A particle in a floor plan of 13 rectangles

· · A B C D
E F G H I J
K L M · · ·

The columns are 2, 2, 3, 2, 4 and 1 wide, and the rows, from the top, 3, 3 and 3 high. Bound the lowest eigenvalue λ of the continuum −∇² in the lettered region, with ψ = 0 on its walls. Which shared edges matter most to the lower bound?

Bounds are rounded outwards (lower ones down, upper ones up). Gaps, losses and percentages come from the printed bounds.

Enlarging the region lowers λ, so the enclosing 14×9 box gives λ ≥ π²(1/196 + 1/81) ≥ 0.1722. Rounding it into a disc of the same area 93 also lowers it (Faber–Krahn), so λ ≥ 2.4048²π/93 ≥ 0.1953. Along a wall-to-wall chord of length ℓ, the kinetic energy is at least π²/ℓ² per unit probability. Summed over the axis-parallel chords through a point, 1/ℓ² is 1/196 + 1/81 = 277/15876 in G; 1/100 + 1/81 = 181/8100 in A; 1/81 + 1/49 = 130/3969 in M; 1/196 + 1/36 = 29/882 in E, F, H, I and J; 1/100 + 1/36 = 17/450 in B, C and D; 1/49 + 1/36 = 85/1764 in K and L. So λ ≥ 277π²/15876 ≥ 0.1722.

The inscribed 10×6 rectangle ABCDGHIJ gives λ ≤ 17π²/450 ≤ 0.3729. A better trial state mixes the normalized ground states of two rectangles, each extended by zero: u₁ on ABCDGHIJ (10×6, level 0.3729) and u₂ on EFGKLM (7×6, level 0.4756). Where they overlap, (∫uᵢuⱼ, ∫∇uᵢ·∇uⱼ) is (0.0420, −0.0306) for u₁u₂. These are rounded to the safe side, and ψ = 5u₁ + 2u₂ has ∫ψ² ≥ 29.84 and ∫|∇ψ|² ≤ 10.6129, so λ ≤ 0.3557.

Hersch's method gives each shared edge its own number p, and adds p∫ψ² over that edge to the energy on one side and −p∫ψ² on the other, which changes nothing in total. Each rectangle then separates into intervals with these Robin coefficients at their ends (∞ at walls), and λ is at least the lowest rectangle's level. The table gives each interval's two coefficients and its ground state, with rounded constants and coordinates measured within the rectangle, and adds up the exact levels, each rounded down.

rectangle | x ends: ground state | y ends: ground state | level ≥
A | (∞, −0.04): sin(0.497x) | (−0.27, ∞): sin(0.247(3−y)) | 0.246 + 0.060 = 0.306
B | (0.04, 0.14): cos(0.292x − 0.14) | (−0.08, ∞): sin(0.467(3−y)) | 0.085 + 0.218 = 0.303
C | (−0.14, 0.99): sin(0.184(4−x) + 0.18) | (0, ∞): cos(πy/6) | 0.033 + 0.274 = 0.307
D | (−0.99, ∞): sin(0.173(1−x)) | (0, ∞): cos(πy/6) | 0.029 + 0.274 = 0.303
E | (∞, −0.48): sin(0.173x) | (0.02, ∞): sin(0.536(3−y)) | 0.029 + 0.287 = 0.316
F | (0.48, −0.29): sinh(0.198x + 0.44) | (0.12, ∞): sin(0.590(3−y)) | −0.040 + 0.348 = 0.308
G | (0.29, 0.14): cos(0.354x − 0.69) | (0.36, 0.27): cos(0.424y − 0.70) | 0.125 + 0.179 = 0.304
H | (−0.14, 0.14): exp(−0.14x) | (∞, 0.08): sin(0.570y) | −0.020 + 0.324 = 0.304
I | (−0.14, 0.99): sin(0.184(4−x) + 0.18) | (∞, 0): sin(πy/6) | 0.033 + 0.274 = 0.307
J | (−0.99, ∞): sin(0.173(1−x)) | (∞, 0): sin(πy/6) | 0.029 + 0.274 = 0.303
K | (∞, −0.47): sin(0.211x) | (∞, −0.02): sin(0.511y) | 0.044 + 0.260 = 0.304
L | (0.47, −0.09): cos(0.342x − 0.94) | (∞, −0.12): sin(0.434y) | 0.117 + 0.188 = 0.305
M | (0.09, ∞): sin(0.575(3−x)) | (∞, −0.36): sinh(0.165y) | 0.330 − 0.028 = 0.302

Hence λ ≥ 0.302, set by M. Subdividing tightens this. Each row below uses the optimal p on its grid for the lower bound, and Rayleigh–Ritz with piecewise biquadratic functions for the upper one. Graded parts grow as 1:3:5:… from both ends.

parts per side | numbers p | functions | lower | upper | gap/upper | time
1 | 17 | 35 | 0.306 | 0.341 | 10% | 6 ms
2 equal | 86 | 173 | 0.322 | 0.338 | 4.7% | 20 ms
4 equal | 380 | 761 | 0.3300 | 0.3370 | 2.1% | 30 ms
8 equal | 1592 | 3185 | 0.3336 | 0.3365 | 0.86% | 0.1 s
8 graded | 1592 | 3185 | 0.3345 | 0.3363 | 0.54% | 0.1 s
16 graded | 6512 | 13025 | 0.33575 | 0.33624 | 0.15% | 0.7 s

The certificate's 0.302 closes 76% of the gap between Faber–Krahn's 0.1953 and the upper bound 0.33624.

The undivided rectangles give 0.3060 with optimal p. Here one edge at a time is held at p = 0, a plain Neumann cut, and the others are re-optimized.

edge | size of its best p | λ ≥ | loss
G–M | 0.36 | 0.2761 | 0.0299
A–G | 0.27 | 0.2829 | 0.0231
F–G | 0.29 | 0.2835 | 0.0225
G–H | 0.14 | 0.2953 | 0.0107
E–F | 0.49 | 0.2954 | 0.0106
K–L | 0.47 | 0.2966 | 0.0094
C–D | 0.99 | 0.2969 | 0.0091
I–J | 0.99 | 0.2971 | 0.0089
H–I | 0.15 | 0.3014 | 0.0046
B–C | 0.14 | 0.3022 | 0.0038
F–L | 0.12 | 0.3041 | 0.0019
B–H | 0.08 | 0.3042 | 0.0018
L–M | 0.09 | 0.3049 | 0.0011
A–B | 0.05 | 0.3055 | 0.0005

No other edge costs more than the last row.